Weighted clusters for the transverse-field Ising ferromagnet on a bond-depleted checkerboard lattice, J = (−0.3, −1, −0.3), h = 1.2

Spins 1/2 with Pauli matrices X, Y, Z sit on an infinite checkerboard lattice with 1/6 of its bonds removed. Its 2D cell has two sites (A1, A2), and A1(0,1) is A1 shifted by (0,1) cells. Each cell's five bonds form three symmetry classes:
class 1, J₁ = −0.3: A1–A1(0,1), A2–A2(1,0) (making chains)
class 2, J₂ = −1: A1–A2(1,0), A1–A2(0,1) (making chains)
class 3, J₃ = −0.3: A1–A2 (making dimers)
H = Σ J ZᵢZⱼ − h Σ Xᵢ counts each bond once, with h = 1.2. Bound the ground-state energy per site, e.

Bounds are rounded outwards (lower ones down, upper ones up). Gaps and percentages come from the printed numbers.

Let z₁, z₂, z₃ be the means of ⟨ZZ⟩ over each class and x that of ⟨X⟩ over the sites. Then e = −0.3 z₁ − z₂ − 0.15 z₃ − 1.2 x. A site's X term anticommutes with its half of its bonds, of norm 1.45. Their squares add, so e ≥ −√(1.2² + 1.45²) ≥ −1.8822.

Any state bounds e from above. These repeat a unit along the given cell vectors, perhaps with commuting or disjoint gates on top, so that interval arithmetic can evaluate them on the infinite lattice.
optimized unit | repeated by | e ≤
two unentangled spins | (1,0) (0,1) | −1.6982
two spins with 5 commuting gates exp(−iθSᶻSᶻ), one a bond, in local axes | (1,0) (0,1) | −1.7025
one 16-site cluster | (3,−2) (1,2) | −1.7019
one 14-site cluster joined by one 4-site gate | (3,−1) (1,2) | −1.7022

For Anderson's cluster bound, spread one cell's total couplings, −0.6 for z₁, −2 for z₂, −0.3 for z₃ and −2.4 for x, over the matching terms in a cluster, to make an operator W. Averaged over its symmetry copies, ⟨W⟩ = 2e in the ground state, so e ≥ λ/2 for its lowest eigenvalue λ. The weights can be tuned, and other terms added with weights that cancel over equivalent places, since neither changes that average. These are six of 47 clusters tried with tuned weights, each the best trade-off of bound and simplicity in its size range, except III, picked as a weaker contrast:
I, A1 with four of its five neighbours: A1, A2, A2(1,0), A2(0,1), A1(0,1)
II, A1 with its five neighbours and one further site: A1, A2, A2(1,0), A1(0,−1), A2(0,1), A1(0,1), A1(1,−1)
III, a class-2 bond with five of its seven neighbours: A1, A2(1,0), A2, A1(0,−1), A1(1,0), A2(2,0), A1(0,1)
IV, a class-3 bond with four of its six neighbours and two further sites: A1, A2, A1(−1,0), A2(0,1), A1(0,1), A2(−1,0), A1(−1,1), A2(−1,1)
V, A1 with its five neighbours and five further sites: A1, A2, A2(1,0), A1(0,−1), A2(0,1), A1(0,1), A2(1,1), A1(1,0), A1(1,−1), A2(1,−1), A1(−1,0)
VI, a triangle with seven of its eight neighbours and two further sites: A1, A2, A1(0,−1), A2(1,0), A2(0,−1), A2(1,−1), A1(−1,0), A2(−1,0), A1(0,−2), A1(−1,−1), A2(0,1), A2(−1,−1)

The table has certified lower bounds on e, with the number of free weights in brackets. The gap is from a row's best bound to the best trial state's energy, relative to that energy's magnitude, 1.7025.
cluster | sites | bonds by class | equal weights | tuned weights | added pair terms | added three-site terms | gap | seconds
I | 5 | 2+2+2 | −1.8084 | −1.7209 (7) | −1.7204 (13) | −1.7204 (20) | 1.1% | 0.1
II | 7 | 3+4+2 | −1.7569 | −1.7092 (12) | −1.7078 (33) | −1.7077 (75) | 0.31% | 1
III | 7 | 4+3+2 | −1.7824 | −1.7232 (12) | −1.7220 (30) | −1.7217 (72) | 1.1% | 0.8
IV | 8 | 4+4+4 | −1.7763 | −1.7091 (7) | −1.7069 (21) | −1.7067 (49) | 0.25% | 2
V | 11 | 5+8+4 | −1.7287 | −1.7047 (24) | −1.7036 (124) | not run | 0.065% | 44
VI | 12 | 7+8+4 | −1.7466 | −1.7046 (27) | not run | not run | 0.12% | 9
On V, tuned weights close 92% of the gap from −1.7287 and added pair terms 4.2%.

Number the sites of II from 1 to 7. Each row's terms share its weight evenly.
for | terms | equal weight | mean in a ground state of that W | tuned weight
z₁ | 1–4 | −0.2 | 0.793 | −0.26
z₁ | 1–6 | −0.2 | 0.632 | −0.22
z₁ | 2–3 | −0.2 | 0.801 | −0.12
z₂ | 1–3 | −0.5 | 0.876 | −0.9
z₂ | 1–5 | −0.5 | 0.807 | −0.62
z₂ | 2–4 | −0.5 | 0.788 | −0.13
z₂ | 3–7 | −0.5 | 0.751 | −0.35
z₃ | 1–2 | −0.15 | 0.822 | −0.35
z₃ | 5–6 | −0.15 | 0.579 | 0.05
x | 1 | −12/35 | 0.314 | −1.01
x | 2 | −12/35 | 0.475 | −0.25
x | 3 | −12/35 | 0.379 | −0.57
x | 4 | −12/35 | 0.530 | −0.15
x | 5 | −12/35 | 0.554 | −0.22
x | 6 | −12/35 | 0.755 | −0.06
x | 7 | −12/35 | 0.630 | −0.14
Equal weights let x be 0.314 on site 1 but 0.755 on the equivalent site 6. Tuning gives these two terms the weights −1.0 and −0.060, and both means become 0.457 in a mixture of the tuned W's lowest states. With these rounded weights, interval Cholesky factorization proves W ≥ −3.4185, so e ≥ −1.7093. The table's −1.7092 comes from a separate certificate, with the weights tuned to seven decimals.

That optimum still tells apart operators that the lattice makes equivalent. Added terms equalize the set below, the best of up to four tried, using three of the 21 further free weights.
added terms | mean beforehand | weight
Y₁Y₃ | −0.097 | −0.196
Y₁Y₅ | −0.088 | 0.092
Y₂Y₄ | −0.076 | 0.072
Y₃Y₇ | −0.092 | 0.032
The 16 earlier weights are now −0.31, −0.251, −0.039, −1.67, −0.292, 0.245, −0.283, −0.334, 0.034, −1.221, −0.048, −0.827, −0.021, −0.096, −0.08, −0.107. With this rounding, W ≥ −3.4170, so e ≥ −1.7085, a gain of 0.0008. The table's −1.7078 comes from a separate certificate, with all 33 free weights tuned to seven decimals.

The best lower bound is the table's entry for V with added pair terms, whose certificate isn't printed. So −1.7036 ≤ e ≤ −1.7025. Quantum Monte Carlo on 968 sites at temperature 1/10 gives an uncertified −1.7031 ± 0.0004.

Retuning cluster V, without added terms, at other values of h gives these bounds, beside its uncertified means:
h | e ≥ | z₁ | z₂ | z₃ | x
0.45 | −1.4851 | 0.98 | 0.98 | 0.98 | 0.16
0.7 | −1.5352 | 0.94 | 0.94 | 0.94 | 0.24
0.95 | −1.6080 | 0.89 | 0.89 | 0.88 | 0.34
1.45 | −1.8283 | 0.69 | 0.71 | 0.69 | 0.55
1.7 | −1.9829 | 0.53 | 0.58 | 0.53 | 0.68
2.2 | −2.3778 | 0.26 | 0.35 | 0.26 | 0.87
Used as a trial state at another h, the original ground state has energy e + (−x)(h − 1.2), which can't be below that row's bound. Since e ≤ −1.7025, h = 1.45 gives x ≤ (−1.8283 + 1.7025)/(−0.25) ≤ 0.504 and h = 0.95 gives x ≥ (−1.6080 + 1.7025)/0.25 ≥ 0.378.